A wire network of six cells at flux 1/4 per square

· · 1 2
3 4 5 ·
6 6 5 ·

Equal digits mark the unit squares of one cell, and thin wires follow the cells' outlines. With f = 1/4 flux quanta per square, bound the lowest eigenvalue λ of (−i d/ds − a)², where a is the vector potential along a wire and junctions are Kirchhoff. In a superconductor, λ sets the Little–Parks shift of Tc.

Bounds are rounded outwards (lower ones down, upper ones up). Percentages come from the printed bounds.

From the picture's lower left corner, the junctions are at A(3, 3), B(1, 2), C(2, 2), D(3, 2), E(0, 1), F(1, 1), G(2, 1), H(2, 0). A ring of length P whose flux is δ from an integer costs at least (2πδ/P)². Share out each wire's kinetic energy among rings:

cells enclosed | wires | P | flux | level | share | share×level ≥
1 | AC AD CD | 4 | 1/4 | π²/64 | 1/6 | 0.025
2 | AD AD′ | 4 | 1/4 | π²/64 | 1/2 | 0.077
3 | BE BF EF | 4 | 1/4 | π²/64 | 1/3 | 0.051
4 | BC BF CG FG | 4 | 1/4 | π²/64 | 1/3 | 0.051
5 | CD CG DH GH | 6 | 1/2 | π²/36 | 1/3 | 0.091
6 | EF EH FG GH | 6 | 1/2 | π²/36 | 1/3 | 0.091
1, 2 | AC AD′ CD | 6 | 1/2 | π²/36 | 1/3 | 0.091
3, 4 | BC BE CG EF FG | 6 | 1/2 | π²/36 | 1/6 | 0.045
1, 3, 5, 6 | AC AD BE BF CG DH EH FG | 14 | 3/2 | π²/196 | 1/6 | 0.008
1, 4, 5, 6 | AC AD BC BF DH EF EH | 12 | 3/2 | π²/144 | 1/6 | 0.011
3, 4, 5, 6 | BC BE CD DH EH | 10 | 3/2 | π²/100 | 1/6 | 0.016

No wire's shares may exceed 1 in all, and each wire collects share×level from every ring through it. The phase θ is for later.

wire | cells beside it | ℓ | θ = 2πf∫x dy | share used | cost per probability
AC | 1 | 2 | −π | 5/6 | 0.025 + 0.091 + 0.008 + 0.011 = 0.135
AD | 1, 2 | 1 | −3π/2 | 1 | 0.025 + 0.077 + 0.008 + 0.011 = 0.121
AD′ | 2 | 3 | −2π | 5/6 | 0.077 + 0.091 = 0.168
BC | 4 | 1 | 0 | 5/6 | 0.051 + 0.045 + 0.011 + 0.016 = 0.123
BE | 3 | 2 | 0 | 5/6 | 0.051 + 0.045 + 0.008 + 0.016 = 0.120
BF | 3, 4 | 1 | −π/2 | 1 | 0.051 + 0.051 + 0.008 + 0.011 = 0.121
CD | 1, 5 | 1 | 0 | 1 | 0.025 + 0.091 + 0.091 + 0.016 = 0.223
CG | 4, 5 | 1 | −π | 1 | 0.051 + 0.091 + 0.045 + 0.008 = 0.195
DH | 5 | 3 | −3π | 5/6 | 0.091 + 0.008 + 0.011 + 0.016 = 0.126
EF | 3, 6 | 1 | 0 | 1 | 0.051 + 0.091 + 0.045 + 0.011 = 0.198
EH | 6 | 3 | 0 | 5/6 | 0.091 + 0.008 + 0.011 + 0.016 = 0.126
FG | 4, 6 | 1 | 0 | 1 | 0.051 + 0.091 + 0.045 + 0.008 = 0.195
GH | 5, 6 | 1 | −π | 2/3 | 0.091 + 0.091 = 0.182

The cheapest wire bounds the whole, so λ ≥ 0.120, set by BE. From above, London's trial state has constant modulus. If its phase winds (0, 0, 0, 0, 1, 1) times around the cells, its loop currents 2πj obey Kirchhoff's equations, with lengths as resistances and winding − flux as the source:

4j₁ − j₂ − j₅ = −1/4
−j₁ + 4j₂ = −1/4
4j₃ − j₄ − j₆ = −1/4
−j₃ + 4j₄ − j₅ − j₆ = −1/4
−j₁ − j₄ + 6j₅ − j₆ = 1 − 1/2
−j₃ − j₄ − j₅ + 6j₆ = 1 − 1/2

Thus j = (−38, −48, −31, −21, 50, 51)/616, and Σj×(right side) = 85/616. Times 4π², over the total length 21, this gives λ ≤ 0.2595. The windings (0, 0, 0, 0, 0, 1) give the next-lowest value, 0.3205.

Solving on each wire gives an exact count. The levels below k² number Σ⌊kℓ/π⌋ plus the negative pivots of the Hermitian matrix with diagonal Σ cot kℓ and off-diagonals −Σexp(iθ)/sin kℓ.

Here every kℓ is below π, so only the pivots count.

k | pivots, A to H | count
0.4892 | 2.66, 4.43, 4.74, 1.09, 2.21, 1.89, 1.90, 0.0023 | 0
0.4893 | 2.65, 4.43, 4.74, 1.09, 2.20, 1.89, 1.90, −0.00010 | 1

The count gives 0.239316 ≤ λ ≤ 0.239415. The rings reach 50% of that upper bound, and London's exceeds it by 8.4%.

The three methods at this and other fields:

flux f | rings' bound, best shares | λ | London's bound | windings
1/12 | 0.0314 | 0.0605 to 0.0606 | 0.0631 | (0, 0, 0, 0, 0, 0)
1/6 | 0.0904 | 0.158 to 0.159 | 0.212 | (0, 0, 0, 0, 1, 0)
1/4 | 0.128 | 0.239316 to 0.239415 | 0.260 | (0, 0, 0, 0, 1, 1)
1/3 | 0.0793 | 0.215 to 0.216 | 0.290 | (0, 0, 0, 0, 1, 1)
5/12 | 0.0568 | 0.208 to 0.209 | 0.414 | (0, 1, 1, 0, 1, 1)
1/2 | 0.119 | 0.184 to 0.185 | 0.376 | (0, 1, 0, 1, 1, 1)